Sum-rule bounds on the π polarizability of 1,3-azaborine

1,3-Azaborine, C₄H₆BN, is the planar ring NH–CH–BH–CH–CH–CH, numbered 1 to 6 in that order. The ring atoms lie on a circle in the yz plane, with z pointing from its centre to N1 and numbers increasing from +z towards +y, and outside bonds are radial. It has N1–C2 = 1.35, C2–B3 = 1.51, B3–C4 = 1.52, C4–C5 = 1.40, C5–C6 = 1.40, C6–N1 = 1.35, N–H = 1.01, C–H = 1.09 and B–H = 1.19 Å. Ĥ is the Coulomb Hamiltonian of 6 π electrons (36 more are frozen) in 6 orbitals: π₁² π₂² π₃² of Hartree–Fock (RHF) in cc-pVDZ, and the 3 virtual π combinations closest to the STO-3G space. Its rounded integrals define a finite-basis problem, not the continuum one. Energies are in Eh, with totals counted from E(RHF) = −234.091 Eh. The Fock levels are π₁ −0.574 (58% on N1), π₂ −0.376 (45% on C5), π₃ −0.274 (30% on C2), π₄ 0.186 (28% each on C2 and C4), π₅ 0.270 (34% on C5) and π₆ 0.463 (37% on B3). Percentages are uncertified weights of orbitals on atoms and, below, of vectors in excitations i → a of the RHF determinant (only the largest are listed).

ψ is the lowest of 175 ¹A′ states (in Cs). An excited state n, at ω above it, has strength s = |⟨n|Y|ψ⟩|², where Y sums the electrons' coordinates. Bound α_yy = 2Σs/ω, and likewise α_zz, in atomic units, from the sums m_k = Σsωᵏ, which are expectation values in ψ, and a sharp floor under ω. Bounds are rounded outwards. Widths are taken from the printed bounds; other table entries, intermediate steps and diagnostics use unrounded values.

Y takes ψ into 174 excited ¹A′ states, as 47% π₃ → π₄, 20% π₂ → π₅ and 12% π₃ → π₅. The lowest (44% π₃ → π₄) has ω ≥ Δ = 0.258. Both ψ and Δ come from an untimed diagonalization, and are then verified. The sums are m₀ = 4.89729, m₁ = 1.87428, m₂ = 0.770945 and m₃ = 0.348185. Putting every ω at Δ gives Unsöld's α_yy ≤ 2m₀/Δ = 9.7946/0.258 ≈ 38.0. The mean is a₁ = m₁/m₀ = 0.38272, so by convexity α_yy ≥ 9.7946/0.38272 ≈ 25.5. With the variance b₁² = m₂/m₀ − a₁² ≈ 0.01095, the worst case is a 2×2 matrix with elements a₁, b₁ and a* that has one level at Δ. That needs a* = 0.258 + 0.01095/(0.38272 − 0.258) ≈ 0.3458, so α_yy ≤ 9.7946/(0.38272 − 0.01095/0.3458) ≈ 28.0. From m₃ the true element is a₂ ≈ 0.6081, and 9.7946/(0.38272 − 0.01095/0.6081) ≈ 26.85 is a lower bound again. In general the sums through m_2k fix k Lanczos steps, and α_yy = 2m₀/(a₁ − b₁²/(a₂ − b₂²/…)). As the derivatives of 1/ω alternate in sign, this is too low when cut off after a_k (Gauss), and too high when closed by the a* that puts a pole at Δ (Radau):
k | a_k | b_k | a* | α_yy ≥ | ≤ | width/middle
1 | 0.3827 | 0.1046 | 0.3458 | 25.5 | 28.0 | 9.3%
2 | 0.6081 | 0.3198 | 0.6479 | 26.85 | 27.33 | 1.8%
3 | 0.9277 | 0.3451 | 0.6837 | 27.152 | 27.243 | 0.33%
4 | 1.157 | 0.5165 | 0.8210 | 27.199 | 27.223 | 0.088%
5 | 1.307 | 0.5236 | 0.8224 | 27.2117 | 27.2175 | 0.021%

The 5 steps take 0.3 ms. At k = 2, Gauss puts the rounded strengths 4.243 at 0.342 and 0.654 at 0.649, and Radau 1.451 at 0.258, 3.369 at 0.423 and 0.077 at 0.958. The uncertified spectrum's main lines are 0.623 at 0.258 (44% π₃ → π₄), 0.732 at 0.281 (31% π₃ → π₄) and 1.01 at 0.345 (31% π₃ → π₅). Radau's pole at Δ gives 41% of its bound, and the real level 18% of α_yy. The upper side has 24% of the unrounded slack. The oscillator strengths sum to 2m₁ = 3.75, against 6 active electrons.

Z takes ψ into 174 excited ¹A′ states, as 38% π₃ → π₅, 28% π₂ → π₄ and 14% π₃ → π₄. The lowest (44% π₃ → π₄) has ω ≥ Δ = 0.258. Here m₀ = 4.697, so α_zz ≤ 9.394/0.258 ≈ 36.5, and then:
k | a_k | b_k | a* | α_zz ≥ | ≤ | width/middle
1 | 0.3895 | 0.09583 | 0.3278 | 24.1 | 26.0 | 7.6%
2 | 0.6318 | 0.2549 | 0.4718 | 25.05 | 25.33 | 1.1%
3 | 0.9637 | 0.4035 | 0.5890 | 25.167 | 25.224 | 0.23%

By each table's last row, the difference α_yy − α_zz lies in [1.9877, 2.0505], and its sign is settled at k = 2. At a frequency ν < 0.258, 2/ω becomes 1/(ω − ν) + 1/(ω + ν). At k = 5, the ν² coefficient of α_yy lies in [245.7, 247.1], and α_yy(ν) in:
ν | k = 1 | k = 2 | k = 5
0.077 | [26.6, 29.8] | [28.21, 28.98] | [28.767, 28.784]
0.15 | [30.2, 37.3] | [32.9, 35.4] | [34.54, 34.68]
0.23 | [40.0, 92.5] | [47.7, 77.6] | [61.0, 68.3]